7 repelling beads joined by 9 springs

Classical beads a to g move in three dimensions. Each of the springs ab, ad, ae, af, bc, cd, ce, cf, cg has the energy r²/2, and each of the 21 pairs of beads adds 1/r, r being their distance. Springs can cross. Enclose the lowest energy E₀.

Bounds are rounded outwards (lower ones down, upper ones up), the best c down, and energies in other dimensions up. Unless stated otherwise, gaps come from the printed bounds.

For any w > 0, 1/r ≥ m(w) − wr²/2 with m = (3/2)w^(1/3), and equality at w = 1/r³. Giving each pair a weight w leaves Σ m(w) plus a quadratic form in the positions, with the matrix Ω = L − L(w), where L is the springs' graph Laplacian and L(w) that of the weights. So Ω ⪰ 0 proves E₀ ≥ Σ m(w).

Equal weights. The degrees are 4, 2, 5, 2, 2, 2, 1, and det(λ − L) = λ(λ − 2)³(λ³ − 12λ² + 40λ − 28). Its lowest nonzero root, 0.9486, must cover the eigenvalue 7w of L(w), so w = 0.1355 (rounded down) and E₀ ≥ 16.17.

Paths. There are 9, 11, 1 pairs at graph distances D = 1, 2, 3. Try w = c/D³. By Cauchy–Schwarz a pair's r² is at most D times the sum of r² along a shortest path, so it loads each spring there by c/D², shared equally among such paths. The loads, divided by c, are
cg: 1 + 4/4 + 1/9 = 2.1111
bc cd ce cf: 1 + (11/4)/4 + (1/4)/9 = 1.7153
ab ad ae af: 1 + (7/4)/4 + (1/4)/9 = 1.4653
Loads up to 1 keep Ω ⪰ 0, so c ≈ 0.4737. The unrounded c gives m ≈ 1.1693, 0.5846, 0.3898 and E₀ ≥ 17.34. Testing Ω directly allows c = 0.5953, for 18.71.

Free weights. E is convex in the Gram matrix of the beads, so its minimum in 6 dimensions is easy to find, and its unrounded distances give the best w, here rounded down.
pairs | D | r | w | m | r in 3D
ab ad ae af | 1 | 1.171 | 0.623 | 1.2811 | 1.18
bc cd ce cf | 1 | 1.267 | 0.491 | 1.1834 | 1.27
cg | 1 | 1.355 | 0.401 | 1.1061 | 1.36
ac | 2 | 1.244 | 0.519 | 1.2054 | 1.24
bd be bf de df ef | 2 | 1.706 | 0.201 | 0.8787 | 1.49–2.11
bg dg eg fg | 2 | 2.321 | 0.08 | 0.6463 | 2.32
ag | 3 | 2.599 | 0.0569 | 0.5769 | 2.59
Ω has the diagonal 0.932, 0.203, 2.116, 0.203, 0.203, 0.203, 0.222, and exact elimination finds only the positive pivots 0.932, 0.05, 0.06, 0.001, 0.001, 0.0007. So E₀ ≥ 20.60. Weights of 14 digits (<0.01 s) give 20.61, and with the best of 150 descents in 3D,
20.61 ≤ E₀ ≤ 20.76.

Relative to the upper bound, the gap is 22% with equal weights, 16% with paths, 9.9% with the best c and 0.72% with free weights. The relaxed optimum spans 4 dimensions (numerically), with Σx² = 4.35, 1.46, 1.46, 1.46 along its principal axes. The trial has Σx² = 4.33, 2.22, 2.22. Of the gap, from unrounded values, under 0.1% is the quadratic form Ω, and the tangents lose over 99.9%, led by the row of bd (99.8%). The best energies found in 1D (26.22) and in 2D (21.60) obey the same bound.